Stability against breakup of a negative biexciton with hole masses 5 and 1 and electron masses 5, 5 and 1

Five point charges move in continuous three-dimensional space, with H = Σ pᵢ²/2mᵢ + Σᵢ<ⱼ qᵢqⱼ/rᵢⱼ and ħ = 1. Particles 1 to 5 have charges +1, −1, −1, +1, −1 and masses 5, 5, 5, 1, 1. E is the bottom of the spectrum, at zero total momentum, with identical particles symmetric in space. Labels such as 12 name groups of particles. Is there a bound state, and by how much?

All bounds are rounded outwards (lower ones down, upper ones up). Percentages come from the printed numbers and, except the first trial function's, are rounded down.

By the HVZ theorem the continuum starts at the lowest breakup into two fragments. A trial energy proves binding only against lower bounds on those. A fragment with no attraction counts as 0, and a pair with attraction −g/r and ν = 1/mᵢ + 1/mⱼ has −g²/(2ν). Triples are bounded below by a verified local energy (Barta) or by their pairs, and quadruples by a splitting into triples. Upper bounds come from Gaussians or from their own breakups. Rounded outwards:
12, 13: g = 1, ν = 0.4, energy −1.25
15: g = 1, ν = 1.2, energy [−0.41667, −0.41666]
24, 34: g = 1, ν = 1.2, energy [−0.41667, −0.41666]
45: g = 1, ν = 2, energy −0.25
123: [−1.32187, −1.31002], at least 4.8% below its pair 12
124, 134: [−1.25171, −1.25000], not shown to be below its pair 12
125, 135: [−1.25171, −1.25000], not shown to be below its pair 12
145: [−0.41761, −0.41666], not shown to be below its pair 15
234: [−0.45247, −0.45077], at least 8.1% below its pair 24
245, 345: [−0.41761, −0.41666], not shown to be below its pair 24
1234: [−1.94810, −1.73133]
1235: [−1.47285, −1.31002]
1245, 1345: [−1.52008, −1.50000]
2345: [−0.55726, −0.45077]

The breakups, up to symmetry, are:
fragments | their charges | energy
1234 + 5 | 0, −1 | [−1.94810, −1.73133]
245 + 13 | −1, 0 | [−1.66761, −1.66666]
125 + 34 | −1, 0 | [−1.66838, −1.66666]
123 + 45 | −1, 0 | [−1.57187, −1.56002]
1245 + 3 | 0, −1 | [−1.52008, −1.50000]
1235 + 4 | −2, +1 | [−1.47285, −1.31002]
124 + 35 | +1, −2 | [−1.25171, −1.25000]
234 + 15 | −1, 0 | [−0.86914, −0.86743]
2345 + 1 | −2, +1 | [−0.55726, −0.45077]
145 + 23 | +1, −2 | [−0.41761, −0.41666]
235 + 14 | −3, +2 | 0
The lowest is 1234 + 5.

A first trial function is exp(−Σ aᵢⱼrᵢⱼ²), with a₁₂ = a₁₃ = 0.76, a₁₅ = 0.0013, a₂₄ = a₃₄ = 0.087, a₄₅ = 4.8×10⁻⁴ and the rest zero. Its kinetic energy is (3/2)Σaν ≈ (3/2)(2 × 0.76 × 0.4 + 0.0013 × 1.2 + 2 × 0.087 × 1.2 + 4.8×10⁻⁴ × 2) ≈ 1.229. Each ⟨1/r⟩ is √(8/(πΩ)), where Ω is the pair's resistance in a network of conductances aᵢⱼ: Ω₁₂ = Ω₁₃ = 1.248, Ω₁₄ = 6.391, Ω₁₅ = 562.3, Ω₂₃ = 2.361, Ω₂₄ = Ω₃₄ = 6.326, Ω₂₅ = Ω₃₅ = 563.2, Ω₄₅ = 565.2. The potential energy is −2 × 1.428 + 0.6312 − 0.06730 + 1.039 − 2 × 0.6345 + 2 × 0.06724 − 0.06712 ≈ −2.455. The total, about −1.226, is 37% short of −1.94810.

Sums of such Gaussians, symmetrized and with every aᵢⱼ locally optimized as a random search adds terms, under a growing cap on their widths, give in ball arithmetic the upper bounds U. Margins are relative, and rounded down.
Gaussians | U | margin below −1.94810 | below −1.73133 (no proof) | seconds
1 | −1.439 | −26.2% | −16.9% | 0.06
4 | −1.659 | −14.9% | −4.18% | 0.3
12 | −1.716 | −12.0% | −0.886% | 0.9
35 | −1.72968 | −11.3% | −0.0954% | 2.1
100 | −1.73132 | −11.2% | −5.78×10⁻⁴% | 6.0
300 | −1.73143 | −11.2% | 0.00577% | 29

The best U is 1.0×10⁻⁴ below the fragments' own upper bound, but two upper bounds prove nothing. Binding stays unproved until 1234 + 5 can be shown to lie above −1.73143. A separate splitting of H into triples gives E ≥ −2.2941, so the binding energy is at most 0.563.

In the last trial state (⟨1/r⟩ is rounded so as to raise the energy, and ⟨r⟩ is uncertified):
pairs | qᵢqⱼ | ⟨1/r⟩ | ⟨r⟩ | ⟨r⟩ of the pair alone
12, 13 | −1 | 1.7280 | 1.05 | 0.600
14 | +1 | 0.60578 | 2.22 | –
15 | −1 | 0.0047928 | 266 | 1.80
23 | +1 | 0.83083 | 1.59 | –
24, 34 | −1 | 0.72168 | 2.02 | 1.80
25, 35 | +1 | 0.0047929 | 266 | –
45 | −1 | 0.0047930 | 266 | 3.00